Weighted clusters for the mixed-field Ising antiferromagnet on the J₁–J₂ honeycomb lattice, J = (1, 0.3), g = 4, h = 2

Spins 1/2 with Pauli matrices X, Y, Z sit on the infinite J₁–J₂ honeycomb lattice. Its 2D cell has two sites (A1, A2), and A2(−1,0) is A2 shifted by (−1,0) cells. Each cell's nine bonds form two symmetry classes:
class 1, J₁ = 1: A1–A2, A1–A2(−1,0), A1–A2(0,−1) (first neighbours, making a connected net)
class 2, J₂ = 0.3: A1–A1(1,0), A1–A1(0,1), A1–A1(1,−1), A2–A2(1,0), A2–A2(0,1), A2–A2(1,−1) (second neighbours, making separate nets)
H = Σ J ZᵢZⱼ − h Σ Xᵢ − g Σ Zᵢ counts each bond once, with g = 4 and h = 2. Bound the ground-state energy per site, e.

Bounds are rounded outwards (lower ones down, upper ones up). Gaps and percentages come from the printed numbers.

Let z₁, z₂ be the means of ⟨ZZ⟩ over each class, x that of ⟨X⟩ over the sites and m that of ⟨Z⟩ over the sites. Then e = 1.5 z₁ + 0.9 z₂ − 2x − 4m. A site's X term anticommutes with its half of its bonds plus its Z term, of norm 6.4. Their squares add, so e ≥ −√(2² + 6.4²) ≥ −6.7053.

Any state bounds e from above. These repeat a unit along the given cell vectors, perhaps with commuting or disjoint gates on top, so that interval arithmetic can evaluate them on the infinite lattice.
optimized unit | repeated by | e ≤
two unentangled spins | (1,0) (0,1) | −3.1444
two spins with 9 commuting gates exp(−iθSᶻSᶻ), one a bond, in local axes | (1,0) (0,1) | −3.2106
one 16-site cluster | (3,−2) (1,2) | −3.2005
one 14-site cluster joined by two 4-site and one 3-site gate | (2,−3) (1,2) | −3.2150

For Anderson's cluster bound, spread one cell's total couplings, 3 for z₁, 1.8 for z₂, −4 for x and −8 for m, over the matching terms in a cluster, to make an operator W. Averaged over its symmetry copies, ⟨W⟩ = 2e in the ground state, so e ≥ λ/2 for its lowest eigenvalue λ. The weights can be tuned, and other terms added with weights that cancel over equivalent places, since neither changes that average. These are six of 49 clusters tried with tuned weights, each the best trade-off of bound and simplicity in its size range, except III, picked as a weaker contrast:
I, a triangle with two of its 14 neighbours: A1, A2, A1(1,0), A1(0,1), A1(1,−1)
II, a class-1 bond with four of its twelve neighbours: A1, A2, A1(1,0), A1(0,1), A2(−1,0), A2(0,−1)
III, a class-2 triangle with three of its 15 neighbours: A1, A1(1,0), A1(1,−1), A2, A2(0,−1), A2(1,−1)
IV, a class-2 triangle with six of its 15 neighbours: A1, A1(1,0), A1(1,−1), A2, A2(0,−1), A2(1,−1), A1(0,1), A1(0,−1), A1(2,−1)
V, A1 with its nine neighbours: A1, A2, A2(−1,0), A2(0,−1), A1(1,0), A1(−1,0), A1(0,1), A1(0,−1), A1(1,−1), A1(−1,1)
VI, A1 with its nine neighbours and two further sites: A1, A2, A2(−1,0), A2(0,−1), A1(−1,0), A1(0,−1), A1(1,−1), A1(−1,1), A1(1,0), A1(0,1), A2(1,−1), A2(−1,1)

The table has certified lower bounds on e, with the number of free weights in brackets. The gap is from a row's best bound to the best trial state's energy, relative to that energy's magnitude, 3.2150.
cluster | sites | bonds by class | equal weights | tuned weights | added pair terms | added three-site terms | gap | seconds
I | 5 | 3+5 | −3.6010 | −3.2709 (9) | −3.2552 (23) | −3.2548 (45) | 1.2% | 0.3
II | 6 | 5+6 | −3.5356 | −3.2462 (4) | −3.2246 (12) | −3.2245 (30) | 0.30% | 0.3
III | 6 | 6+6 | −3.2698 | none free | none free | none free | 1.7% | <0.1
IV | 9 | 9+12 | −3.3484 | −3.2365 (7) | −3.2346 (21) | −3.2339 (83) | 0.59% | 10
V | 10 | 9+15 | −3.4192 | −3.2230 (8) | −3.2220 (25) | −3.2212 (133) | 0.19% | 37
VI | 12 | 13+19 | −3.3209 | −3.2218 (28) | not run | not run | 0.21% | 17
On V, tuned weights close 96% of the gap from −3.4192, added pair terms 0.49% and added three-site terms 0.39%.

Number the sites of V from 1 to 10. Each row's terms share its weight evenly.
for | terms | equal weight | mean in a ground state of that W | tuned weight
z₁ | 1–2, 1–3, 1–4 | 1 | −0.344 | 2.26
z₁ | 2–5, 2–7, 3–6, 3–10, 4–8, 4–9 | 2 | 0.269 | 0.74
z₂ | 1–5, 1–6, 1–7, 1–8, 1–9, 1–10 | 0.72 | −0.235 | 1.29
z₂ | 2–3, 2–4, 3–4 | 0.36 | 0.212 | 0.43
z₂ | 5–7, 6–10, 8–9 | 0.36 | 0.537 | 0.07
z₂ | 5–9, 6–8, 7–10 | 0.36 | 0.526 | 0.01
x | 1 | −0.4 | 0.845 | −2.73
x | 2, 3, 4 | −1.2 | 0.827 | −1.22
x | 5, 6, 7, 8, 9, 10 | −2.4 | 0.656 | −0.05
m | 1 | −0.8 | −0.293 | −3.75
m | 2, 3, 4 | −2.4 | 0.461 | −2.99
m | 5, 6, 7, 8, 9, 10 | −4.8 | 0.739 | −1.26
Equal weights let m be −0.293 on site 1 but 0.739 on the equivalent site 5. Tuning gives these two terms the weights −3.8 and −0.21, and both means become 0.519 in a mixture of the tuned W's lowest states. With these rounded weights, interval Cholesky factorization proves W ≥ −6.4462, so e ≥ −3.2231. The table's −3.2230 comes from a separate certificate, with the weights tuned to seven decimals.

The best lower bound is the table's entry for V with added three-site terms, whose certificate isn't printed. So −3.2212 ≤ e ≤ −3.2150, which is 0.0706 to 0.0768 below the unentangled state's −3.1444. Diagonalizing 16 sites with periods (3,−2) (1,2) gives an uncertified −3.2175.
uncertified mean | optimum of cluster V | best trial state | difference × coefficient in e
z₁ | 0.1912 | 0.1923 | 0.0017
z₂ | 0.2376 | 0.2598 | 0.0200
x | 0.8205 | 0.8226 | −0.0042
m | 0.5202 | 0.5230 | −0.0112
The last column adds up to 0.0063, which differs from cluster V's gap of 0.0062 owing to rounding.

Retuning cluster V, without added terms, at other values of g gives these bounds, beside its uncertified means:
g | e ≥ | z₁ | z₂ | x | m
1 | −2.2411 | −0.15 | −0.03 | 0.92 | 0.13
2 | −2.4388 | −0.08 | 0.02 | 0.90 | 0.26
3 | −2.7667 | 0.04 | 0.11 | 0.87 | 0.39
5 | −3.8033 | 0.36 | 0.39 | 0.75 | 0.64
6 | −4.4966 | 0.53 | 0.54 | 0.66 | 0.74
8 | −6.1360 | 0.77 | 0.77 | 0.47 | 0.88
Used as a trial state at another g, the original ground state has energy e + (−m)(g − 4), which can't be below that row's bound. Since e ≤ −3.2150, g = 5 gives m ≤ (−3.8033 + 3.2150)/(−1) ≤ 0.589 and g = 3 gives m ≥ (−2.7667 + 3.2150)/1 ≥ 0.448.